Two-sided bounds on the three lowest ³S levels of Si¹²⁺

Two electrons move in continuous space around a fixed nucleus of charge 14. In atomic units,
H = p₁²/2 + p₂²/2 − 14/r₁ − 14/r₂ + 1/r₁₂.
The ³S sector has L = 0, even parity and antisymmetry in the positions of 1 and 2. Its continuum starts at E∞ = −98, the 1s energy of Si¹³⁺. Enclose its lowest levels E₁ ≤ E₂ ≤ E₃, relative to the binding energies Bₖ = E∞ − Eₖ.

Bounds and the final ranges are rounded outwards (lower ends down, upper ends up). Gaps, shortfalls and percentages in the text come from the printed numbers, unless stated otherwise.

Dropping the repulsion. Removing the positive term 1/r₁₂ lowers every level and leaves the hydrogenic energies −98/n₁² − 98/n₂², of which those with both particles above 1s lie in the continuum. So E₁ ≥ −122.500 (1s2s), E₂ ≥ −108.889 (1s3s), E₃ ≥ −104.125 (1s4s) and E₄ ≥ −101.920 (1s5s). These products are antisymmetrized. The radial functions begin 1s ∝ exp(−14r), 2s ∝ (1 − 7r) exp(−7r), 3s ∝ (1 − (28/3)r + 14.5r²) exp(−(14/3)r), 4s ∝ (1 − 10.5r + 24.5r² − 14.3r³) exp(−3.5r) and 5s ∝ (1 − 11.2r + 31.36r² − 29.3r³ + 8.20r⁴) exp(−2.8r).

Bazley's projection. Part of the repulsion can be put back: summed over the lowest j of these states, Cauchy–Schwarz gives 1/r₁₂ ≥ Σ |m⟩(D⁻¹)ₘₙ⟨n| with Dₘₙ = ⟨m|r₁₂|n⟩. For 1s2s, 1s3s, 1s4s and 1s5s,
D ≈ [0.447, −0.127, −0.0530, −0.0320; −0.127, 0.972, −0.269, −0.110; −0.0530, −0.269, 1.72, −0.456; −0.0320, −0.110, −0.456, 2.68],
D⁻¹ ≈ [2.36, 0.357, 0.146, 0.0677; 0.357, 1.14, 0.213, 0.0875; 0.146, 0.213, 0.651, 0.121; 0.0677, 0.0875, 0.121, 0.398],
whose diagonal keeps 90%, 87%, 84% and 78% of their mean repulsions 2.63, 1.31, 0.774 and 0.509. Adding such a matrix, unrounded, to the j energies and diagonalizing gives the bounds below, for some of the j tried. States left out keep their energies, and are named in brackets where they set a bound.
j | up to | E₁ ≥ | E₂ ≥ | E₃ ≥ | E₄ ≥
1 | 1s2s | −120.265 | −108.889 (1s3s) | −104.125 (1s4s) | −101.920 (1s5s)
2 | 1s3s | −120.186 | −107.814 | −104.125 (1s4s) | −101.920 (1s5s)
3 | 1s4s | −120.163 | −107.764 | −103.501 | −101.920 (1s5s)
4 | 1s5s | −120.153 | −107.748 | −103.470 | −101.513
5 | 1s6s | −120.148 | −107.740 | −103.459 | −101.492
13 | 1s14s | −120.137 | −107.727 | −103.444 | −101.474

Temple and Lehmann. Take the bound on E₄, rounded down, as ρ = −101.48. No level lies between E₃ and ρ, so (H − E₃)(H + 101.48) ≥ 0. Any ψ with ⟨H⟩ < −101.48 and variance σ² then gives E₃ ≥ ⟨H⟩ − σ²/(−101.48 − ⟨H⟩). Temple's bound uses the third Rayleigh–Ritz function, and Lehmann's the function that maximizes the right-hand side, among
ψ = P(Ω) exp(−14r₁ − 3.2r₂) + P(Ω − 2) exp(−16r₁ − 16r₂) − (1 ↔ 2),
where each P(n) is any polynomial of degree n in r₁, r₂, r₁₂ (absent for n < 0). For φ = exp(−14r₁ − 3.2r₂), with θᵢ the angle at particle i,
Hφ/φ ≈ −103.12 − 10.8/r₂ + 1/r₁₂,
[H, r₁₂]φ/φ ≈ −2/r₁₂ + 14 cos θ₁ + 3.2 cos θ₂,
so a factor 1 + 0.5r₁₂ cancels φ's pole at r₁₂ = 0. In ψ the exchange term adds a node there, which changes that factor to 1 + 0.25r₁₂. The table gives the Ritz upper bound, that function's variance, the two lower bounds, and the gap from Lehmann to Ritz.
Ω | terms | Ritz | σ² | Temple | Lehmann | gap/B₃ | seconds
1 | 4 | −1.1 | 5890 | – | – | – | 0.01
2 | 10 | −96.9 | 2060 | – | – | – | 0.01
3 | 21 | −103.367 | 0.805 | −103.80 | −103.382 | 0.0028 | 0.03
4 | 38 | −103.37225 | 0.00975 | −103.3775 | −103.37302 | 1.4e-4 | 0.06
5 | 63 | −103.37227 | 0.00101 | −103.37281 | −103.37242 | 2.8e-5 | 0.2
7 | 142 | −103.37227345 | 1.17e-5 | −103.3722797 | −103.3722754 | 3.6e-7 | 1
9 | 270 | −103.372273458 | 1.76e-7 | −103.372273552 | −103.372273501 | 8.0e-9 | 4
Up to Ω = 2 the Ritz value exceeds −101.48, so no lower bound is given. At Ω = 3, by the unrounded values, Lehmann gives up about 0.0024 in ⟨H⟩ to cut σ² from 0.805 to 0.0316. Interval arithmetic certifies −103.372273501 ≤ E₃ ≤ −103.372273458, and the upper bound gives the scale B₃ ≈ 5.372.

A certificate of 10 terms:
ψ = (1 − 10.83r₂ − 0.1134r₁₂ + 25.62r₂² + 0.1755r₁₂² − 16.22r₂³ − 0.09892r₁₂³ + 1.357r₂⁴ + 0.02305r₂r₁₂³) exp(−14r₁ − 3.2r₂) + (1.038r₂r₁₂) exp(−16r₁ − 16r₂) − (1 ↔ 2)
has ⟨H⟩ ≈ −103.37167 and σ² ≈ 0.00848. Subtracting 0.00848/1.89167 gives E₃ ≥ −103.3762, which is 7.3e-4 B₃ short of the upper bound. Refitting without each term in turn, with unrounded coefficients, multiplies the shortfall by 110, 120, 4.0, 92, 2.6, 43, 1.7, 4.7, 1.2, 1.5.

What mattered for E₃. With the space at Ω = 5 restricted in one way at a time, the unrounded bounds lie this far from the unrounded Ritz value at Ω = 9, in units of B₃:
restriction | terms | Ritz above | Lehmann below
full space | 63 | 1.6e-7 | 2.7e-5
without exp(−16r₁ − 16r₂) | 56 | 4.4e-7 | 8.2e-5
no r₁₂ in P | 25 | 3.4e-5 | 0.0036
even powers of r₁₂ in P | 39 | 7.7e-6 | 0.0018
P linear in r₁₂ | 42 | 7.5e-7 | 2.1e-4
P quadratic in r₁₂ | 53 | 1.8e-7 | 3.9e-5
exact cusps for each exponential | 42 | 7.0e-6 | 7.0e-4

Level 2. The lower bound on E₃, rounded down, now serves as ρ = −103.38, with
ψ = P(Ω) exp(−14r₁ − 5.6r₂) + P(Ω − 2) exp(−16r₁ − 16r₂) − (1 ↔ 2). Its first term has Hφ/φ ≈ −113.68 − 8.4/r₂ + 1/r₁₂.
Ω | terms | Ritz | σ² | Temple | Lehmann | gap/B₂ | seconds
1 | 4 | −88.9 | 5520 | – | – | – | 0.01
2 | 10 | −106.9 | 99.9 | −136 | −111.4 | 0.47 | 0.02
3 | 21 | −107.576 | 8.55 | −109.7 | −107.642 | 0.0069 | 0.04
4 | 38 | −107.6083 | 0.431 | −107.72 | −107.6101 | 1.9e-4 | 0.1
5 | 63 | −107.609275 | 0.0111 | −107.6119 | −107.609314 | 4.1e-6 | 0.3
7 | 142 | −107.609294351 | 6.13e-6 | −107.6092959 | −107.60929468 | 3.4e-8 | 1
Up to Ω = 1 the Ritz value exceeds −103.38, so no lower bound is given. At Ω = 2, by the unrounded values, Lehmann gives up about 0.29 in ⟨H⟩ to cut σ² from 99.9 to 15.4. So −107.60929468 ≤ E₂ ≤ −107.609294351, and the upper bound gives the scale B₂ ≈ 9.609.

A certificate of 9 terms:
ψ = (1 − 8.41r₂ − 0.156r₁₂ + 8.11r₂² + 0.157r₁r₂ − 0.166r₁r₁₂ + 0.148r₁₂² + 15.9r₂⁴) exp(−14r₁ − 5.6r₂) + (1.28r₂r₁₂) exp(−16r₁ − 16r₂) − (1 ↔ 2)
has ⟨H⟩ ≈ −107.59335 and σ² ≈ 0.0852. Subtracting 0.0852/4.21335 gives E₂ ≥ −107.6136, which is 4.5e-4 B₂ short of the upper bound. Refitted without each term in turn, the shortfall grows by factors of 190, 230, 4.9, 68, 1.3, 1.3, 3.4, 1000, 1.9.

Where the slack in E₂ is. By quadrature, each range of the larger distance holds these shares of the Ritz function's probability and variance:
max(r₁, r₂) | probability at Ω = 5 | σ² at Ω = 2 | σ² at Ω = 5
below 0.04 | < 0.1% | 5.2% | 25.7%
0.04 to 0.2 | 1.0% | 45.9% | 57.0%
0.2 to 1 | 45.9% | 44.7% | 10.8%
1 to 3 | 53.1% | 4.2% | 6.5%
above 3 | < 0.1% | < 0.1% | < 0.1%

Level 1. The lower bound on E₂, rounded down, now serves as ρ = −107.7, with
ψ = P(Ω) exp(−14r₁ − 8.5r₂) + P(Ω − 2) exp(−16r₁ − 16r₂) − (1 ↔ 2). Its first term has Hφ/φ ≈ −134.125 − 5.5/r₂ + 1/r₁₂.
Ω | terms | Ritz | σ² | Temple | Lehmann | gap/B₁ | seconds
0 | 1 | −102 | 6440 | – | – | – | 0.01
1 | 4 | −119.2 | 163 | −134 | −121.7 | 0.11 | 0.01
2 | 10 | −119.890 | 8.96 | −120.63 | −119.950 | 0.0027 | 0.02
3 | 21 | −119.91635 | 0.271 | −119.939 | −119.91714 | 3.6e-5 | 0.04
5 | 63 | −119.9167743 | 1.20e-4 | −119.9167842 | −119.9167767 | 1.1e-7 | 0.3
Up to Ω = 0 the Ritz value exceeds −107.7, so no lower bound is given. At Ω = 2, by the unrounded values, Lehmann gives up about 0.060 in ⟨H⟩ to cut σ² from 8.96 to 1.44. So −119.9167767 ≤ E₁ ≤ −119.9167743, and the upper bound gives the scale B₁ ≈ 21.92.

A certificate of 8 terms:
ψ = (1 − 5.39r₂ + 0.422r₁r₂ − 0.627r₂r₁₂ − 0.53r₁r₁₂ + 0.221r₁₂² − 13.3r₂³) exp(−14r₁ − 8.5r₂) + (−0.094r₂) exp(−16r₁ − 16r₂) − (1 ↔ 2)
has ⟨H⟩ ≈ −119.90776 and σ² ≈ 0.140. Subtracting 0.140/12.20776 gives E₁ ≥ −119.9193, which is 1.2e-4 B₁ short of the upper bound. Refitted without each term in turn, the shortfall grows by factors of 38, 100, 2.8, 6.2, 3.0, 2.5, 150, 1.1.

Lehmann's bound on E₁ at Ω = 3, with other proved values of ρ, each rounded down, and its shortfall from the upper bound −119.9167743:
level that ρ bounds, and how | ρ | E₁ ≥ | shortfall/B₁
E₂, no repulsion | −108.9 | −119.91753 | 3.4e-5
E₂, Bazley, j = 13 | −107.8 | −119.91717 | 1.8e-5
E₂, as above | −107.7 | −119.91714 | 1.7e-5
Taking E∞ for ρ, as if no level lay between, would return −109, which exceeds the upper bound and is false.

Larger spaces. Extra terms can go into a higher degree, or into tighter exponentials. With each ρ unchanged:
level | added to ψ | Ω | terms | Ritz | Lehmann | gap/Bₖ | seconds
E₁ | none | 11 | 459 | −119.91677436925 | −119.91677436981 | 2.6e-11 | 10
E₁ | P(Ω − 3) exp(−48r₁ − 48r₂) | 11 | 529 | −119.916774369252 | −119.916774369281 | 1.3e-12 | 20
E₁ | P(Ω − 3) exp(−48r₁ − 48r₂) + P(Ω − 4) exp(−140r₁ − 140r₂) | 12 | 745 | −119.9167743692526 | −119.9167743692568 | 1.9e-13 | 40
E₂ | none | 11 | 459 | −107.6092943555 | −107.6092943573 | 1.9e-10 | 10
E₂ | P(Ω − 3) exp(−48r₁ − 48r₂) | 11 | 529 | −107.609294355594 | −107.609294355687 | 9.7e-12 | 20
E₂ | P(Ω − 3) exp(−48r₁ − 48r₂) + P(Ω − 4) exp(−140r₁ − 140r₂) | 12 | 745 | −107.609294355594 | −107.609294355609 | 1.6e-12 | 50
E₃ | none | 11 | 459 | −103.3722734584 | −103.3722734630 | 8.6e-10 | 10
E₃ | P(Ω − 3) exp(−48r₁ − 48r₂) | 11 | 529 | −103.37227345840 | −103.37227345870 | 5.6e-11 | 20
E₃ | P(Ω − 3) exp(−48r₁ − 48r₂) + P(Ω − 4) exp(−140r₁ − 140r₂) | 12 | 745 | −103.372273458404 | −103.372273458450 | 8.6e-12 | 40
Each level's first gap divided by its second is 20 for E₁, 20 for E₂ and 15 for E₃. The best bounds are −119.9167743692568 ≤ E₁ ≤ −119.9167743692526, −107.609294355609 ≤ E₂ ≤ −107.609294355594 and −103.372273458450 ≤ E₃ ≤ −103.372273458404.

Bazley's slack. At j = 13, with an eigenvector of about 0.999 1s2s − 0.030 1s3s − 0.0097 1s4s − 0.0049 1s5s + …, the bound E₁ ≥ −120.137 falls short of the best upper bound by 0.010 B₁. By the unrounded bounds, adding the single state 2s3s recovers 0.0044% of the shortfall and 2p3p 1.3%. These gains needn't add, and these states together recover 1.3%.

What follows. Far out, the outer electron feels −13/r, so B = 84.5/ν² defines an effective quantum number ν. One unit of energy is about 27.211 eV, and the approximate values come from the lower ends. The last 3 columns show how far each lower bound falls short of the best upper one, divided by that level's scale.
k | Bₖ | ≈ Bₖ in eV | ν | no repulsion | Bazley | Lehmann
1 | 21.9167743692526 to 21.9167743692568 | 596 | 1.963 to 1.964 | 0.12 | 0.010 | 1.9e-13
2 | 9.609294355594 to 9.609294355609 | 261 | 2.965 to 2.966 | 0.13 | 0.012 | 1.6e-12
3 | 5.372273458404 to 5.372273458450 | 146 | 3.965 to 3.966 | 0.14 | 0.013 | 8.6e-12
A separate calculation by the same method puts the ¹S ground state between −187.407049998676 and −187.407049998662, so in this nonrelativistic model E₁ lies 67.490275629405 to 67.490275629424 above it, or about 1836 eV.